16 bosons on Haldane's sphere at 2l = 6 with V₀ repulsion

N = 16 bosons share the 7 orbitals of one Landau level on a sphere, a finite shell with l = 3. That is the value 2l = (1/2) N − 2 of the Read–Rezayi ν = 2 state. With n_m the number of pairs of angular momentum 2l − m (m even), and Haldane's pseudopotentials V_m as coefficients,
H = n₀.
Bound the ground-state energy E.

After allowing for any numerical error, bounds are rounded outwards (lower ones down, upper ones up), and the certificate's constant down. Gaps come from the printed numbers, and the shares of the excess are rounded to sum to 100%.

The 4 numbers n_m ≥ 0 sum to 120. Spread evenly over the pair states they give 55.71, the mean energy of all 74,613 states. The occupations 0800080 of the L_z orbitals give E ≤ 35.54. An unrestricted condensate (40 ms) gives E ≤ 37.41. The best vector in 2,137 occupation states (60 ms) gives E ≤ 30.39. Gaps to the best upper bound are given as shares of the 25.32 gained below that mean.

Minimizing ⟨H⟩ over mean n_m, under conditions that every state obeys, bounds E from below. The rank-k density multipole has the square G_k = 16 + 2 Σ R_k(m) n_m ≥ 0, where the 6j symbol in R_k(m) = 7(−1)^m{3 3 6−m; 3 3 k} makes it a polynomial in x = (6 − m)(7 − m)/24 − 1: R₁ = x, R₂ = (24 x² + x − 8)/15.
With G₁ alone, the minimum 13.09 has n₀ = 144/11 and n₂ ≈ 106.91, where R₁ ≈ 0.750, −0.167 and G₁ = 0. Dually, with rounded multipliers, every V_m ≥ 0.1818 + 1.0909 R₁, and Σ R_k n_m ≥ −8, so E ≥ 120·0.1818 − 8·1.0909 ≥ 13.08.
With G₁ and G₂ alone, the minimum 28.67 has n₀ ≈ 28.675, n₂ = 816/11 and n₆ = 120/7, where R₂ ≈ 0.417, −0.500, 1.000 and G₁ = G₂ = 0. Dually, again with rounded multipliers, every V_m ≥ 0.3116 + 0.7013 R₁ + 0.3896 R₂, so E ≥ 120·0.3116 − 8·1.0909 ≥ 28.66.
Each row gives the bound, and the multipole that its minimum violates most, both from unrounded n_m.
conditions | E ≥ | gap | worst multipole | time
G_k, k ≤ 1 | 13.09 | 68% | G₂ = −80 | <1 ms
G_k, k ≤ 2 | 28.67 | 6.8% | all ≥ 0 | <1 ms

A rounded certificate for the full linear program subtracts
0.351 G₁ + 0.195 G₂
from H, leaving the constant −8.73600 and pair energies ≥ 0.31100. So E ≥ 120·0.31100 − 8.73600 ≥ 28.58. The best trial state's excess of 1.81 over that sits, by unrounded values, in G₂ (67%), n₄ (28%) and n₂ (4%), with the other 1% in smaller terms. The unrounded certificate, which isn't printed, proves the stronger 28.67.

In all, 28.67 ≤ E ≤ 30.39, with the lower bound from the unrounded certificate.

The mean n_m at each optimum, and the structure factor from all the unrounded n_m (uncertified):
m | x | spread evenly | linear program | best trial
0 | 0.75 | 55.71 | 28.68 | 30.38
2 | −0.17 | 38.57 | 74.18 | 68.92
4 | −0.75 | 21.43 | 0 | 5.58
6 | −1.00 | 4.29 | 17.14 | 15.12
G_k/16 for k = 1, …, 6, linear program: 0, 0, 1.00, 7.85, 1.27, 3.57.
Best trial: 0.00, 0.39, 1.30, 6.93, 1.65, 3.57.

With the same H and other fluxes:
2l | E ≥ | E ≤
4 | 44.57 | 45.01
5 | 36.08 | 38.25
6 | 28.67 | 30.39
7 | 23.56 | 26.76
The cusp E(5) + E(7) − 2E(6) lies between −1.14 and 7.67, which leaves its sign open.